Three lower bounds compared for a cosh-type well on the line

(a) A particle on the line has H = −d²/dx² + V with V = cosh²x (ħ²/2m = 1). E₀ is its lowest energy. Bound E₀ by a solvable potential, by a factorization and by Temple's inequality.
(b) As in (a), with V = 9 cosh²x.

Bounds are rounded outwards (lower ones down, upper ones up), and energy variances are rounded up. Gaps, percentages and ratios of misses come from the rounded numbers as printed.

(a) The ground state has no node, so work among even states. Put y = sech²x ∈ (0, 1], so that y′ = −2y tanh x, tanh²x = 1 − y and V = 1/y.

The Pöschl–Teller potential V₀ = −2y has levels eₙ = −(1 − 2n)² for n < 1/2, and a continuum from 0. Since
  y(V − V₀ − 14/5) = 1 − 14y/5 + 2y² = 2(y − 7/10)² + 1/50 ≥ 0
min–max gives E₀ ≥ −1 + 14/5 = 9/5.

For real W(x), integrating ‖ψ′ + Wψ‖² by parts gives H = A†A + U, with A = d/dx + W and U = V + W′ − W². As A†A ≥ 0, E₀ ≥ inf U, and a number lies under U if the difference can be written with no negative term. With W = (a + by) tanh x, U = 1/y − a² + (a² − 2ab + a − 2b)y + (2ab − b² + 3b)y² + b²y³, and inf U is largest near a = 1.78 and b = −0.718. For W = (7/4 − 2y/3) tanh x,
  W′ = 37y/12 − 2y² and W² = 49/16 − 259y/48 + 25y²/9 − 4y³/9
  U = 1/y − 49/16 + 407y/48 − 43y²/9 + 4y³/9
  y(U − 97/48) = 1 − 61y/12 + 407y²/48 − 43y³/9 + 4y⁴/9 = (y − 1/2)²[(1 − y)(35/9 − 4y/9) + 1/9] + 5y²/144 ≥ 0
so E₀ ≥ 97/48 > 2.020.

Let E₁ be the next level in this sector. The Pöschl–Teller potential V₀ = −12y has levels eₙ = −(3 − 2n)² for n < 3/2, and a continuum from 0. Since
  y(V − V₀ − 55/8) = 1 − 55y/8 + 12y² = 12(y − 55/192)² + 47/3072 ≥ 0
min–max gives E₁ ≥ −1 + 55/8 = 47/8. If E₁ ≥ ρ, then (H − E₀)(H − ρ) ≥ 0, so a state of mean energy η < ρ and variance σ² gives Temple's bounds η − σ²/(ρ − η) ≤ E₀ ≤ η.

For ψ = (1 − y/2)φ with φ = sech³x, (H − 2)ψ = (1/y − 23/2 + 51y/2 − 15y²)φ. Averaging over the normalized φ², ⟨yⁿ⁺¹⟩/⟨yⁿ⟩ = 2(n + 3)/(2n + 7), so ⟨1/y²⟩ = 15/8, ⟨1/y⟩ = 5/4, ⟨y⟩ = 6/7, ⟨y²⟩ = 16/21, ⟨y³⟩ = 160/231 and ⟨y⁴⟩ = 640/1001. Then
  ‖ψ‖² = ⟨1 − y + y²/4⟩ = 1 − 6/7 + 4/21 = 1/3
  (ψ, (H − 2)ψ) = ⟨1/y − 12 + 125y/4 − 111y²/4 + 15y³/2⟩ = 5/4 − 12 + 375/14 − 148/7 + 400/77 = 27/308
  ‖(H − 2)ψ‖² = ⟨1/y² − 23/y + 733/4 − 1233y/2 + 3981y²/4 − 765y³ + 225y⁴⟩ = 15/8 − 115/4 + 733/4 − 3699/7 + 5308/7 − 40800/77 + 144000/1001 = 1747/8008
so η = 2 + (27/308)/(1/3) = 697/308 and σ² = (1747/8008)/(1/3) − (81/308)² < 0.586. Thus E₀ ≥ 697/308 − 0.586/(47/8 − 697/308) > 2.100.

So 2.100 ≤ E₀ ≤ 2.263, a gap of 13% of the zero-point energy (1.21). Numerically (uncertified) E₀ ≈ 2.2114. On the same scale the lower bounds 1.800, 2.020 and 2.100 miss it by 34%, 16% and 9.2%, and the upper by 4.3%. Here Temple's inequality comes 0.1914/0.1114 ≈ 1.7 times closer than the factorization.

(b) Put y = sech²x ∈ (0, 1], so that y′ = −2y tanh x, tanh²x = 1 − y and V = 9/y.

The Pöschl–Teller potential V₀ = −12y has levels eₙ = −(3 − 2n)² for n < 3/2, and a continuum from 0. Since
  y(V − V₀ − 83/4) = 9 − 83y/4 + 12y² = 12(y − 83/96)² + 23/768 ≥ 0
min–max gives E₀ ≥ −9 + 83/4 = 47/4.

With W = (a + by) tanh x, U = 9/y − a² + (a² − 2ab + a − 2b)y + (2ab − b² + 3b)y² + b²y³, and inf U is largest near a = 4.88 and b = −1.74. For W = (5 − 15y/8) tanh x,
  W′ = 35y/4 − 45y²/8 and W² = 25 − 175y/4 + 1425y²/64 − 225y³/64
  U = 9/y − 25 + 105y/2 − 1785y²/64 + 225y³/64
  y(U − 97/8) = 9 − 297y/8 + 105y²/2 − 1785y³/64 + 225y⁴/64 = (1 − y)[(y − 2/3)²(299/16 − 225y/64) + (y − 79/96)² + 53/3072] ≥ 0
so E₀ ≥ 97/8 = 12.125.

The Pöschl–Teller potential V₀ = −30y has levels eₙ = −(5 − 2n)² for n < 5/2, and a continuum from 0. Since
  y(V − V₀ − 164/5) = 9 − 164y/5 + 30y² = 30(y − 41/75)² + 13/375 ≥ 0
min–max gives E₁ ≥ −9 + 164/5 = 119/5.

For ψ = φ = sech⁴x, (H + 16)ψ = (9/y + 20y)φ. Averaging over the normalized φ², ⟨yⁿ⁺¹⟩/⟨yⁿ⟩ = 2(n + 4)/(2n + 9), so ⟨1/y²⟩ = 35/24, ⟨1/y⟩ = 7/6, ⟨y⟩ = 8/9 and ⟨y²⟩ = 80/99. Then
  (ψ, (H + 16)ψ) = ⟨9/y + 20y⟩ = 21/2 + 160/9 = 509/18
  ‖(H + 16)ψ‖² = ⟨81/y² + 360 + 400y²⟩ = 945/8 + 360 + 32000/99 = 634675/792
so η = −16 + 509/18 = 221/18 and σ² = 634675/792 − (509/18)² < 1.73. Thus E₀ ≥ 221/18 − 1.73/(119/5 − 221/18) > 12.127.

So 12.127 ≤ E₀ ≤ 12.278, a gap of 4.7% of the zero-point energy (3.23). Numerically (uncertified) E₀ ≈ 12.2330. On the same scale the lower bounds 11.750, 12.125 and 12.127 miss it by 15%, 3.3% and 3.3%, and the upper by 1.4%.